O(4) quantum rotors on the pyrochlore lattice

Each site of the infinite pyrochlore lattice (corner-sharing tetrahedra) has a unit vector n with 4 components, whose squared angular momentum L² has levels l(l + 2). A site has 6 neighbours.
H = ½ Σ L_i² − ½ Σ_⟨ij⟩ n_i·n_j.
Bound the ground-state energy per site, e.

Bounds are rounded outwards (lower ones down, upper ones up). Gaps come from the printed bounds.

Write the coupling as −(3/2)n·γn, where the matrix γ has 1/6 on bonds. Then −1 ≤ γ ≤ 1, and dropping L² gives e ≥ −3/2. Next give each bond the share |γ_ij| of its ends' kinetic energy. Its ground state is rotation invariant, and there it is |γ_ij| times the pendulum L² − 3 cos θ, with cos θ = n_i·n_j, which is tridiagonal on the zonal harmonics C_l, since cos θ C_l = ((l + 2)C_(l+1) + l C_(l−1))/(2l + 2). Its off-diagonal entries are negative, so putting any positive numbers in place of the C_l bounds it by the least ratio of a row's value to its C_l. Successive ratios C_l/C_(l−1) = 0.221, 0.118, 0.0816, 1, 1, … give at least −0.663. The shares add up to ½ per site, so e ≥ −0.332.

Completing a square gives L_i² ≥ div F_i − F_i² for any tangent field F_i. For a matrix B = b(γ), let F_i be the part of (Bn)_i tangent to the sphere, and s = n_i·(Bn)_i. Then L_i² ≥ 3(B_ii − s) + s² − (Bn)_i², and s² − 3s ≥ −9/4. What is left of H is a quadratic form in unit vectors, which its extreme eigenvalue bounds, so
e ≥ (3/2) tr b − 9/8 − ½ max(b² + 3γ),
with the trace taken per site and the maximum over −1 ≤ γ ≤ 1. Closed walks give tr γ² = 6/6² = 1/6, tr γ³ = 12/6³ = 1/18, tr γ⁴ = 78/6⁴, tr γ⁵ = 300/6⁵ and tr γ⁶ = 1512/6⁶, while tr γ = 0.
b = 1.854 − 0.809γ has tr b = 1.854 and b² + 3γ = 3.437316 + 0.000228γ + 0.654481γ² ≤ 4.0921, so e ≥ −0.391.
b = 1.835 − 0.874γ − 0.34γ² has tr b ≈ 1.77833 and b² + 3γ = 3.367225 − 0.20758γ − 0.483924γ² + 0.59432γ³ + 0.1156γ⁴ ≤ 3.3858, so e ≥ −0.151.
b = 1.817 − 0.837γ − 0.287γ² − 0.143γ³ has tr b ≈ 1.76122 and b² + 3γ = 3.301489 − 0.041658γ − 0.342389γ² − 0.039224γ³ + 0.321751γ⁴ + 0.082082γ⁵ + 0.020449γ⁶ ≤ 3.3028, so e ≥ −0.135.
The spherical model's b = √(3 − 3γ) has tr b ≥ 1.6800 by Gauss quadrature, so e ≥ −0.105, which is the spin-wave energy less 9/8.

From above, independent rotors with |ψ|² = exp(κ cos θ) have ⟨cos θ⟩ = m(κ) = I₂(κ)/I₁(κ) and energy (3/8)κm − (3/2)m². No κ that was tried goes below 0. Let h = 3γn. The Jastrow state |ψ|² = exp(½β Σ n·h) has, by parts, the energy ((3/8)β − ½)⟨n·h⟩. Take β = 0.59. Given the neighbours, n·h has the mean |h|m(β|h|). As m(x)/x falls, |h| ≤ 3, and ⟨h²⟩ ≥ 3/2 by Griffiths' inequality, ⟨n·h⟩ ≥ ½m(1.77) ≥ 0.1970, and e ≤ −0.054. Let |ψ|² be the distribution of the directions of Gaussian vectors, each component with covariance R = (3 + 0.81 − 3γ)^(−1/2). Their correlation ρ ≥ 0.0922 across bonds gives ⟨n_i·n_j⟩ = (9π/32)ρ ₂F₁(½, ½; 3; ρ²) ≥ 0.0815. The kinetic energy is ⅛ of the Fisher information under rotations, which forgetting the lengths can't raise. So it is at most (3/2)(R_ii (R⁻¹)_ii − 1) ≤ 0.0656, and e ≤ 0.0656 − 3/2 × 0.0815 ≤ −0.056.

The table collects the lower bounds, by the degree of b. Gaps to −0.056 are relative to the best trial state's |e|, 0.056.
method | e ≥ | gap | seconds
single bonds | −0.332 | 493% | –
degree 1 | −0.391 | 598% | 0.003
degree 2 | −0.151 | 170% | 0.01
degree 3 | −0.135 | 141% | 0.006
degree 5 | −0.111 | 98% | 0.01
degree 8 | −0.106 | 89% | 0.04
square root | −0.105 | 88% | 0.08
So −0.105 ≤ e ≤ −0.056. Second-order perturbation theory gives −(3 × 1/4)/12 ≈ −0.063, which isn't excluded. Spin waves give −3/2 + 3/2 × 1.680 ≈ 1.02, above a trial state.

With the coupling scaled, and the better lower bound's gap relative to the size of the upper bound:
factor | e ≥ (bonds) | e ≥ (square root) | e ≤ | state | gap
1/8 | −0.00585 | −0.00135 | −0.00097 | Jastrow | 39%
1/4 | −0.02325 | −0.00551 | −0.00386 | Jastrow | 43%
1/2 | −0.0908 | −0.0234 | −0.0150 | Jastrow | 56%
2 | −1.072 | −0.562 | −0.334 | product | 68%
4 | −3.00 | −2.09 | −1.77 | product | 18%
16 | −17.33 | −15.05 | −14.55 | product | 3.4%